Bose–Hubbard model on the breathing kagome lattice at fixed chemical potential: moment bootstrap

Each site of the infinite breathing kagome lattice (up and down triangles share corners) holds any number of bosons, n = b†b. A site has 2 up bonds and 2 down bonds.
H = −Σ_up (b_i†b_j + h.c.) − 3 Σ_down (b_i†b_j + h.c.) + (5/2) Σ n_i(n_i − 1) − (7/2) Σ n_i.
Bound e, the lowest energy per site over all particle numbers.

Bounds and proved ranges are rounded outwards (lower ends down, upper ends up). Gaps come from the rounded bounds.

For a first lower bound, dropping (b_i − b_j)†(b_i − b_j) ≥ 0 from every bond leaves (5/2)n(n − 1) − (23/2)n on each site. For n = 0, 1, 2, … this convex function starts 0, −23/2, −18, −39/2, −16, −15/2, so e ≥ −39/2.

Trial states give the upper bounds −15.191 from a mean-field product with ⟨n⟩ = 2.53 and |⟨b⟩| = 1.54; −15.479 from a product of clusters of 3 sites.

The bootstrap works with the moments of a large periodic lattice's ground state, which stays a ground state when averaged over the space group, complex conjugation and the global phase. Let 1 be a neighbour of site 0 across an up bond and 2 be a neighbour across a down bond, and average over the choices. Then
e = −(7/2)⟨n⟩ + (5/2)⟨b†²b²⟩ − 2⟨b₀†b₁⟩ − 6⟨b₀†b₂⟩.
Minimizing this under constraints that the ground state obeys gives a lower bound. For any operators O, the matrix ⟨O†O′⟩ is positive (positivity), and ⟨[H, O]⟩ = 0 (stationarity). As no O can lower the energy, the matrix G(O, O′) = ½⟨O†[H, O′] + O′†[H, O]⟩ is positive too (stability). For example,
G(b, b) = (7/2)⟨n⟩ − 5⟨b†²b²⟩ + 2⟨b₀†b₁⟩ + 6⟨b₀†b₂⟩
G(b†, b†) = −7/2 + (13/2)⟨n⟩ + 5⟨b†²b²⟩ − 2⟨b₀†b₁⟩ − 6⟨b₀†b₂⟩
G(n, n) = 2⟨b₀†b₁⟩ + 6⟨b₀†b₂⟩
G(b², b²) = 2⟨b†²b²⟩ − 10⟨b†³b³⟩ + 4⟨b₀†²b₀b₁⟩ + 12⟨b₀†²b₀b₂⟩
G(b†b², b†b²) = −(3/2)⟨b†²b²⟩ − (23/2)⟨b†³b³⟩ − 5⟨b†⁴b⁴⟩ + 4⟨b₀†²b₀b₁⟩ + 12⟨b₀†²b₀b₂⟩ + 2⟨b₀†³b₀²b₁⟩ + 6⟨b₀†³b₀²b₂⟩
G(b†², b†²) = −4 + 52⟨n⟩ + 58⟨b†²b²⟩ + 10⟨b†³b³⟩ − 8⟨b₀†b₁⟩ − 24⟨b₀†b₂⟩ − 4⟨b₀†²b₀b₁⟩ − 12⟨b₀†²b₀b₂⟩
G(b, b†b²) = −(3/2)⟨b†²b²⟩ − 5⟨b†³b³⟩ + 2⟨b₀†²b₀b₁⟩ + 6⟨b₀†²b₀b₂⟩

The first rung is positivity for the operators 1, b₀², b₀³, and b, b† and n on site 0 and its 4 neighbours. Later rungs add stationarity and stability, which grow with the moments in use, and these groups of operators with their adjoints (not counting any that the first rung has):
hops (8 operators): b_i†b_j, n_j on bonds at site 0
far (44 operators): b within three steps
two-step (28 operators): b_i†b_k for two-step paths that contain site 0, other than the hops
cubics (42 operators): b_i, n_i b_i, n_i b_j, b_i†b_j² on the hops' bonds
pairs (17 operators): b_i², b_i b_j there
quartics (25 operators): b_i†²b_i², b_i†²b_i b_j, n_i n_j there
integers: ⟨O†(n₀ − m)(n₀ − m − 1)O′⟩ is positive, for m = 0…3 and O of degree 2 or less
Each dual certificate is checked in interval arithmetic. Its residual is controlled by a priori bounds ⟨b†ᵏbᵏ⟩ ≤ 3.3, 7.6, 17, 36, … for k = 1, 2, …, which follow from G(bᵏ, bᵏ) ≥ 0.

Each row keeps the earlier constraints. Where there was a choice, the first column shows the gap that each candidate would leave, and the best was taken, except that pairs went before integers. Gaps to −15.479 are relative to the size of the best trial state's hopping energy, which is 19.3.
gap if added | added | moments | largest matrix | e ≥ | gap | seconds (other candidates excluded)
– | first rung | 11 | 6 | −19.601 | 21% | 0.04
– | stationarity and stability | 22 | 6 | −19.601 | 21% | 0.03
hops 3.4%, far 21%, two-step 5.4%, cubics 5.3%, pairs 21%, quartics 16%, integers 21% | hops | 114 | 14 | −16.126 | 3.4% | 0.07
far 3.4%, two-step 2.4%, cubics 2.5%, pairs 2.8%, quartics 2.3%, integers 3.4% | quartics | 283 | 39 | −15.922 | 2.3% | 0.2
far 2.3%, two-step 1.5%, cubics 2.0%, pairs 2.3%, integers 2.2% | two-step | 510 | 67 | −15.777 | 1.5% | 0.6
far 1.5%, cubics 1.3%, pairs 1.5%, integers 1.5% | cubics | 842 | 67 | −15.737 | 1.3% | 1
far 0.97%, pairs 1.3%, integers 1.3% | far | 1541 | 67 | −15.666 | 0.97% | 9
pairs 0.97%, integers 0.96% | pairs | 1541 | 67 | −15.666 | 0.97% | 9
– | integers | 1563 | 67 | −15.665 | 0.96% | 11
The last rung has 215 stationarity equations. Its gap is 2.4%* without quartics, 1.8% without stability, 1.5% without cubics, 1.3% without far, 1.2% without two-step, 1.2% without hops, 0.99% without stationarity, 0.97% without integers and still 0.96% without pairs. An asterisk means that the solver stalled short of the optimum, and the entry is the best that was certified with those constraints or some of them.

Some optimal moments of the first and last rungs follow. They are uncertified, and quantities at an optimum use their unrounded values. Extremizing a moment on the last rung, with the energy held below the best trial state's, proves a range for it. A dash marks a first-rung moment that isn't in e, or a range that wasn't calculated.
moment | first rung | last rung | proved range
⟨n⟩ | 2.80 | 2.58 | 2.50 to 2.65
⟨b†²b²⟩ | 5.04 | 5.21 | 4.90 to 5.47
⟨b₀†b₁⟩ | 2.80 | 2.39 | 2.22 to 2.45
⟨b₀†b₂⟩ | 2.800 | 2.479 | –
⟨n₀n₁⟩ | – | 6.560 | –
⟨b†³b³⟩ | – | 7.981 | –
At the last optimum, G(b, b†b²)² ≤ G(b, b) G(b†b², b†b²) reads 3.45² ≤ 2.65 × 20.0. The density is strictly between 2 and 3, which excludes a Mott insulator of integer filling. Maximizing e under the same constraints, with no trial state, gives e ≤ −7.873. In all, −15.665 ≤ e ≤ −15.479. Fitted to the last rung's moments, the operator A ≈ b₀ + 0.23n₀b₀ − 0.16 Σ_up b_j − 0.52 Σ_down b_j + 0.011n₀ Σ_up b_j + 0.024n₀ Σ_down b_j − 0.005 Σ_up n_j b_j − 0.065 Σ_down n_j b_j has ⟨A†A⟩ = 0.00068 before rounding, against 2.6 for its first term alone, so its square is a nearly tight constraint.

With stationarity, stability, hops, quartics and two-step added, at other chemical potentials:
coefficient of Σ n | e ≥ | trial state's e | ⟨n⟩
−1 | −9.95 | −9.71 | 1.81 to 2.18
−9/4 | −12.71 | −12.43 | 2.07 to 2.44
−19/4 | −19.18 | −18.88 | 2.60 to 2.96
−6 | −22.90 | −22.57 | 2.85 to 3.22